Quantum free energy of a triangle of quartic wells at T = 1/2

With ħ and Boltzmann's constant 1, H = (p_x² + p_y² + p_z²)/2 + V on the whole of space, and V = −xy − xz − yz + x⁴ + y⁴ + z⁴. Bound F = −T ln Z, where Z = tr e^(−H/T).

Bounds are rounded outwards (lower ones down, upper ones up), and the gaps between them come from the printed numbers, unless stated otherwise.

Take a Gaussian state centred at 0 with covariances [5/16, 1/16, 1/16; 1/16, 5/16, 1/16; 1/16, 1/16, 5/16] in position and [17/18, −1/9, −1/9; −1/9, 17/18, −1/9; −1/9, −1/9, 17/18] in momentum. By Wick, ⟨x⁴⟩ = 75/256, ⟨y⁴⟩ = 75/256, ⟨z⁴⟩ = 75/256, ⟨xy⟩ = 1/16, ⟨xz⟩ = 1/16 and ⟨yz⟩ = 1/16, so ⟨H⟩ = 17/12 + 75/256 + 75/256 + 75/256 − 1/16 − 1/16 − 1/16 = 1619/768. The covariances' product has eigenvalues (n + ½)² = 19/72, 19/72, 91/288, and those Bose occupations give the entropy S = Σ[(n + 1)ln(n + 1) − n ln n] ≈ 0.3818. Any state has ⟨H⟩ − TS ≥ F (Gibbs–Bogoliubov), so F ≤ 1.9172.

Oscillator states |n,m,l⟩ of frequencies 9/5, 9/5 and 9/5 have ⟨H⟩ = (25/54)n² + (25/54)m² + (25/54)l² + (184/135)n + (184/135)m + (184/135)l + 92/45, whose lowest values are 2.044, 3.870, 3.870, 3.870, 5.696, 5.696, 5.696. By Peierls's inequality their Boltzmann factors sum to at most Z, so all those with n, m, l ≤ 9 together give F ≤ 2.0059.

From below, V = (6/5)x² − xy − xz + (6/5)y² − yz + (6/5)z² − 27/25 + P with P = (x² − 3/5)² + (y² − 3/5)² + (z² − 3/5)² ≥ 0. Dropping P lowers every level, and leaves a harmonic well with floor −27/25, Hessian [12/5, −1, −1; −1, 12/5, −1; −1, −1, 12/5] and ω² = 2/5, 17/5, 17/5. The floor plus Σ T ln(2 sinh(ω/2T)), about −1.08000 + 0.15040 + 0.90928 + 0.90928, gives F ≥ 0.8889.

Another split, picked for its gap in a larger basis, is V = (10/3)x² − xy − xz + (10/3)y² − yz + (10/3)z² − 25/3 + P with P = (x² − 5/3)² + (y² − 5/3)² + (z² − 5/3)². Now keep P, and let Π project on the harmonic well's states of few quanta. The levels of ΠHΠ bound F from above. Replacing P by the smaller PΠ(ΠPΠ)⁻¹ΠP (Bazley–Fox) bounds it from below, and changes only finitely many harmonic levels, so the rest sum exactly. Gaps are relative to the estimated mean energy above V's minimum, Δ ≈ 2.85.
quanta | states | F ≥ | F ≤ | gap/Δ | time
1 | 4 | −0.577 | 2.162 | 96% | <0.01 s
2 | 10 | 1.190 | 1.899 | 25% | 0.01 s
3 | 20 | 1.783 | 1.868 | 3.0% | 0.01 s
4 | 35 | 1.830 | 1.848 | 0.63% | 0.03 s
6 | 84 | 1.8382 | 1.8403 | 0.074% | 0.07 s
8 | 165 | 1.83893 | 1.83920 | 0.0095% | 0.2 s
11 | 364 | 1.839021 | 1.839038 | 0.00060% | 1 s
14 | 680 | 1.8390263 | 1.8390272 | 3.2×10⁻⁵% | 5 s
With 20 states the first levels lie in [1.88, 1.94], [2.94, 3.04], [3.43, 3.98], [3.91, 3.98], [3.91, 4.86], [4.43, 5.66], [4.43, 5.66]. With the first split, 84 states would leave an unrounded gap of 2.8% of Δ. That split's harmonic bound beats the first row's lower bound.

These are the bounds on F over a range of temperatures, with each simple method's parameters chosen anew.
T | harmonic: F ≥ | 680 states | Gaussian: F ≤ | Peierls: F ≤
1 | 0.087 | [1.306, 1.307] | 1.455 | 1.545
1/2 | 0.888 | [1.839, 1.840] | 1.918 | 2.006
1/4 | 1.068 | [1.909, 1.910] | 1.970 | 2.044
1/8 | 1.101 | [1.912, 1.913] | 1.973 | 2.045